Certified bond orders and charges of 1,4-dihydro-1,4-azaborine in the Pariser–Parr–Pople model

The molecule is C₄H₆BN, with the SMILES B1C=CNC=C1. Its six heavy atoms, numbered in that order, have one π orbital each, and the six bonds are 1–2–3–4–5–6 and 1–6. The Hamiltonian is H = −t Σ hᵢⱼ + Σ εᵢnᵢ + U Σ nᵢ↑nᵢ↓ + Σ Vᵢⱼ(nᵢ − zᵢ)(nⱼ − zⱼ), where hᵢⱼ = Σσ (c†ᵢσ cⱼσ + h.c.) hops along a bond. Here t = 2.4 eV and U = 11.26 eV. The site energy εᵢ is 9 eV on boron 1, −10 eV on nitrogen 4, and 0 elsewhere. The core charge zᵢ is 0 on atom 1, 2 on atom 4, and 1 elsewhere. The geometry is idealized as flat, with bonds of 1.4 Å and regular rings. The last sum has each pair of atoms once. At r Å apart, Vᵢⱼ is Ohno's form U/√(1 + (Ur/14.4)²) rounded to 0.01 eV, which at the shortest distances gives 7.59 eV at 1.40 Å, 5.25 eV at 2.425 Å and 4.68 eV at 2.80 Å.

Consider the lowest state of this finite lattice model with six π electrons and total spin S = Sᶻ = 0, or the equal mixture if there are several. We bound its expectation values of 10 local operators X, such as h₂₃, n₄, n₁↑n₁↓ and S₂·S₃. A bond's order is ⟨hᵢⱼ⟩/2.

Bounds are rounded outwards (lower ones down, upper ones up, after a tiny safety margin that can shift even round values). Ratios and percentages come from the printed numbers.

The Hückel levels are −11.092, −2.453, −2.400, 2.346, 2.400 and 10.200 eV, so six free electrons close a shell below a gap of 4.746 eV. Atom by atom, the frontier orbitals are (0, 0.50, 0.50, 0, −0.50, −0.50) at −2.400 eV and (0.24, 0.34, −0.58, 0.22, −0.58, 0.34) at 2.346 eV. A Lanczos vector of spin 0 over 400 determinants shows that the lowest singlet has ⟨H⟩ ≤ −21.9442 eV, against −21.2180 eV for the best determinant found, a correlation energy of 0.7262 eV. So that singlet's ⟨X⟩ lies between the least and greatest values over all moments that obey its ceiling on ⟨H⟩, make ⟨A†B⟩ a positive semidefinite matrix, and have ⟨A†Z⟩ = 0 for Z = Σnᵢ − 6 and the total Sᶻ and S⁺. They are also invariant under spin rotations and the symmetry (2↔6, 3↔5). A and B run over 1, cᵢσ, nᵢ, nᵢ↑nᵢ↓, cᵢ↑cᵢ↓ and the spins Sᵢ and the families below, together with adjoints, spin-rotated images and i ↔ j.

level | added | moments | ⟨H⟩ ≥ | room under the ceiling | room/correlation energy | seconds for all X
1 | nᵢ↓cᵢ↑ on the 6 atoms | 94 | −24.5319 | 2.5877 | 356% | 1.7
2 | c†c and cc on all 15 pairs (the D, Q and G conditions); Sᶻᵢcⱼ↑ + S⁻ᵢcⱼ↓ on the 6 bonds | 323 | −22.0582 | 0.1140 | 16% | 12
3 | nᵢcⱼ↑ on the 6 bonds; c†ⱼ↓cᵢ↑cᵢ↓ on the 6 bonds; Sᶻᵢcₖ↑ + S⁻ᵢcₖ↓ on the 6 pairs i, k two bonds apart | 691 | −22.0188 | 0.0746 | 10% | 38
4 | stationarity conditions, ⟨[H, A†B]⟩ = 0, true of any eigenstate, for A and B of the form cᵢ↑ or nᵢ↓cᵢ↑ | 708 | −22.0182 | 0.0740 | 10% | 35

Each end of each interval on ⟨X⟩ has its own verified certificate.

X | free electrons | level 1 | level 2 | level 3 | level 4 | symmetry-averaged trial state
h₁₂ | 0.552 | [0.45, 1.42] | [1.02, 1.26] | [1.052, 1.238] | [1.096, 1.194] | 1.156
h₂₃ | 1.833 | [0.41, 1.87] | [1.17, 1.50] | [1.216, 1.471] | [1.284, 1.409] | 1.361
h₃₄ | 0.517 | [0.40, 1.42] | [0.99, 1.24] | [1.020, 1.215] | [1.072, 1.164] | 1.127
h₂₃ − h₃₄ | 1.316 | [−0.97, 1.32] | [−0.03, 0.48] | [0.023, 0.432] | [0.140, 0.317] | 0.234
n₁ | 0.115 | [0.11, 1.45] | [0.53, 0.86] | [0.562, 0.823] | [0.652, 0.731] | 0.689
n₄ | 1.900 | [0.64, 1.92] | [1.22, 1.54] | [1.258, 1.510] | [1.347, 1.425] | 1.389
n₁↑n₁↓ | 0.003 | [−0.01, 0.54] | [0.029, 0.143] | [0.039, 0.135] | [0.056, 0.111] | 0.083
n₄↑n₄↓ | 0.902 | [0.01, 0.93] | [0.31, 0.57] | [0.347, 0.550] | [0.399, 0.498] | 0.452
S₂·S₃ | −0.315 | [−0.64, 0.64] | [−0.312, −0.179] | [−0.296, −0.188] | [−0.285, −0.199] | −0.237
S₃·S₄ | −0.025 | [−0.62, 0.58] | [−0.217, −0.109] | [−0.198, −0.114] | [−0.189, −0.120] | −0.152

Level 2 proves that the interaction raises ⟨n₁↑n₁↓⟩ and that the interaction raises ⟨S₂·S₃⟩. Level 3 proves that bond 2–3 has a higher order than 3–4. Subtracting level 4's intervals of h₂₃ and h₃₄ would give [0.120, 0.337], 1.23 times as wide as bounding the difference itself. Stationarity narrows the intervals by 18% for S₃·S₄ up to 70% for n₁.

A worse trial state raises the ceiling. At level 3 the interval for h₃₄ then grows like this:

ceiling raised by | room | interval | width/√room
0 | 0.0746 | [1.020, 1.215] | 0.71
0.07 | 0.1446 | [0.976, 1.246] | 0.71
0.2 | 0.2746 | [0.915, 1.286] | 0.71
1 | 1.0746 | [0.665, 1.385] | 0.69

From the first row to the third, the width goes as the room to the power 0.49, near the ½ expected if the least energy at fixed ⟨X⟩ is quadratic in ⟨X⟩.